Casimir bounds for Mn₆Ni₂ as a pair of butterflies linked at the bodies

Sites 1, 2, 3, 5, 6, 7 are Mn²⁺ (s = 5/2); sites 4, 8 are Ni²⁺ (s = 1). H = Σ J Sᵢ·Sⱼ over 12 bonds (model values, cm⁻¹):
J = 8 on 1–4, 2–4, 5–8, 6–8
J = 6 on 1–2, 5–6
J = 4 on 1–5, 2–6
J = 3 on 1–3, 2–3, 5–7, 6–7
Bound E₀, the lowest of its 419,904 energies, by splitting H into solvable pieces.

Bounds are rounded outwards (lower ones down, upper ones up). Gaps, the slack and its shares come from the printed numbers.

If H is a sum of pieces, E₀ is at least the sum of their lowest eigenvalues. S(A) sums the spins on the sites A, so S(A)² = Σ s(s+1) + 2Σ Sᵢ·Sⱼ. Two such spins of sizes a and b, coupled to c (written a ⊗ b → c), have S(A)·S(B) = [c(c+1) − a(a+1) − b(b+1)]/2. Images are under the 4 symmetries generated by (1 2)(5 6) and (1 5)(2 6)(3 7)(4 8).

Minimizing each bond, E₀ ≥ −2×6×(5/2)×(5/2 + 1) − 4×3×(5/2)×(5/2 + 1) − 4×8×1×(5/2 + 1) − 2×4×(5/2)×(5/2 + 1) = −392. That would need S₁·S(2,3,4,5) = −3×8.75 − 3.5 = −29.75, below its minimum −23.75.

A star is a site with some of its neighbours. A linear program shares the couplings among stars:
  2 S₁·S(2,3,4,5) ≥ −2×(5/2)×(17/2 + 1) = −47.5; likewise S₂·S(1,3,4,6), S₅·S(1,6,7,8) and S₆·S(2,5,7,8)
  S₁·S(2,3,4) ≥ −(5/2)×(6 + 1) = −17.5; likewise S₂·S(1,3,4), S₅·S(6,7,8) and S₆·S(5,7,8)
  5 S₄·S(1,2) ≥ −5×1×(5 + 1) = −30; likewise S₈·S(5,6)
Pairs in several pieces get their full J: 2×2 + 2×1 = 6 on 1–2; 2 + 1 = 3 on 1–3; 5 + 2 + 1 = 8 on 1–4; 2×2 = 4 on 1–5 (and pairs equivalent by symmetry). So E₀ ≥ −4×47.5 − 4×17.5 − 2×30 = −320. No weights do better: ⟨Sᵢ·Sⱼ⟩ = −7 on 1–2, 5–6; −7.5 on 1–3, 2–3, 5–7, 6–7; −3 on 1–4, 2–4, 5–8, 6–8; −6.25 on 1–5, 2–6 obeys all such inequalities at this energy. But it makes S(1,2,3)² = 26.25 + 2×(−7 − 2×7.5) = −17.75, below its minimum 0.75.

Adding triangles:
  2 S₁·S(4,5) ≥ −2×(5/2)×(7/2 + 1) = −22.5; likewise S₂·S(4,6), S₅·S(1,8) and S₆·S(2,8)
  1.5 S(1,2,3)² ≥ 1.5×(1/2)×(3/2) = 1.125; likewise S(5,6,7)²
  1.5 S(1,2,4)² ≥ 0; likewise S(5,6,8)²
  3 S₄·S(1,2) ≥ −3×1×(5 + 1) = −18; likewise S₈·S(5,6)
Pairs in several pieces get their full J: 2×3 = 6 on 1–2; 2×3 + 2 = 8 on 1–4; 2×2 = 4 on 1–5 (and pairs equivalent by symmetry). Subtract the squares' s(s+1) terms, 15×8.75 + 3×2 = 137.25. So E₀ ≥ −4×22.5 + 2×1.125 − 2×18 − 137.25 = −261. Bicliques such as S(1,2)·S(3,4) gain nothing.

S(A)², S(B)² and S(A)·S(B) commute, so mixed pieces are solvable too, bonded or not:
  2 S₁·S(2,3,4,5) + 0.4 S(2,3,4,5)² is least at 5/2 ⊗ 11/2 → 3: 2×(−16.25) + 0.4×35.75 = −18.2 [4 images]
  0.05 S(1,2)·S(3,4) + 0.05 S(1,2)² − 0.8 S(3,4)² is least at 2 ⊗ 7/2 → 3/2: 0.05×(−9) + 0.05×6 − 0.8×15.75 = −12.75 [2 images]
  −1.2 S(1,4)·S(6,8) + 0.5 S(1,4)² + 0.5 S(6,8)² is least at 7/2 ⊗ 7/2 → 7: −1.2×12.25 + 0.5×15.75 + 0.5×15.75 = 1.05 [2 images]
  1.2 S₄·S(1,2,8) + 0.2 S(1,2,8)² is least at 1 ⊗ 3 → 2: 1.2×(−4) + 0.2×12 = −2.4 [2 images]
  −0.2 S₁·S(6,7) + 0.075 S(6,7)² is least at 5/2 ⊗ 3 → 11/2: −0.2×7.5 + 0.075×12 = −0.6 [4 images]
  −0.6 S₃·S(5,6) + 0.25 S(5,6)² is least at 5/2 ⊗ 3 → 11/2: −0.6×7.5 + 0.25×12 = −1.5 [2 images]
  2.95 S₄·S(1,2) + 0.5 S(1,2)² is least at 1 ⊗ 2 → 1: 2.95×(−3) + 0.5×6 = −5.85 [2 images]
Pairs in several pieces get their full J: 2×2 + 1 + 0.5 + 0.4 + 0.1 = 6 on 1–2; 2 + 0.8 + 0.15 + 0.05 = 3 on 1–3; 2.95 + 2 + 1.2 + 1 + 0.8 + 0.05 = 8 on 1–4; 2×2 = 4 on 1–5; 2×0.8 − 2×0.2 − 1.2 = 0 on 1–6; 0.8 − 0.2 − 0.6 = 0 on 1–7; 0.8 + 0.4 − 1.2 = 0 on 1–8; 2×0.8 − 1.6 = 0 on 3–4; 2×1.2 − 2×1.2 = 0 on 4–8 (and pairs equivalent by symmetry). Subtract the squares' s(s+1) terms, 9.8×8.75 + 2.4×2 = 90.55. So E₀ ≥ −4×18.2 − 2×12.75 + 2×1.05 − 2×2.4 − 4×0.6 − 2×1.5 − 2×5.85 − 90.55 = −208.65.

Any state's mean energy bounds E₀ from above. A collinear state with 3, 4, 5, 6 down frustrates 1–2, 5–6 and gives −2×25 − 4×20 − 4×18.75 + 2×37.5 = −130. In a coupled state Sᵢ acts as gᵢS(A) (projection theorem), with g = 1 at first. Joining A to B adds the energy K times the product S(A)·S(B), where K = Σ J gᵢgⱼ over the bonds between them:
  Align S(1,6) to 5: g = 1/2.
  Align S(2,5) to 5: g = 1/2.
  Align S(3,4,7,8) to 7: g = 1/7 for s = 1 and 5/14 for s = 5/2.
  S(1,6) with S(2,5), 5 ⊗ 5 → 3: product (12 − 30 − 30)/2 = −24, K = 2×6×(1/2)×(1/2) + 2×4×(1/2)×(1/2) = 5, energy −120; g scales by 1/2 and 1/2.
  S(1,2,5,6) with S(3,4,7,8), 3 ⊗ 7 → 4: product (20 − 12 − 56)/2 = −24, K = 4×3×(1/4)×(5/14) + 4×8×(1/7)×(1/4) = 31/14, energy −372/7.
So E₀ ≤ −120 − 372/7 = −1212/7, with S = 4.

method | certified E₀ | relative gap to −198.28
12 bonds | ≥ −392.00 | 97.7%
+ 48 stars | ≥ −320.00 | 61%
+ 4 triangles | ≥ −261.00 | 32%
+ 3 bicliques | ≥ −261.00 | 32%
18 pieces as above | ≥ −208.65 | 5.2%
best mixed pieces found (0.2 s) | ≥ −207.81 | 4.8%
SDP, ⟨O†O⟩ ≥ 0 for O linear in the spins (11 moments, <0.1 s) | ≥ −242.93 | 23%
SDP, O quadratic (135 moments, 0.1 s) | ≥ −202.45 | 2.1%
collinear | ≤ −130.00 | 34%
coupled | ≤ −173.14 | 13%
matrix-product state (79 multiplets kept, S = 0, 1 s) | ≤ −198.28 | 0

Uncertified ⟨Sᵢ·Sⱼ⟩, averaged over images, in the matrix-product state (coupled state in brackets): −3.26 (−6.00) on 1–2, −3.95 (−2.14) on 1–3, −1.75 (−0.86) on 1–4, −6.97 (−6.00) on 1–5. The last split's slack, −198.28 + 208.65 = 10.37, divides among its pieces by how far their means in that state (from unrounded correlations) exceed their minima:
piece | mean | minimum | share with images
2 S₁·S(2,3,4,5) + 0.4 S(2,3,4,5)² | −17.43 | −18.2 | 30%
−1.2 S(1,4)·S(6,8) + 0.5 S(1,4)² + 0.5 S(6,8)² | 2.16 | 1.05 | 21%
2.95 S₄·S(1,2) + 0.5 S(1,2)² | −4.85 | −5.85 | 19%
1.2 S₄·S(1,2,8) + 0.2 S(1,2,8)² | −1.71 | −2.4 | 13%
−0.6 S₃·S(5,6) + 0.25 S(5,6)² | −1.17 | −1.5 | 6%
−0.2 S₁·S(6,7) + 0.075 S(6,7)² | −0.47 | −0.6 | 5%
0.05 S(1,2)·S(3,4) + 0.05 S(1,2)² − 0.8 S(3,4)² | −12.51 | −12.75 | 5%
Rounding makes the shares total 99%.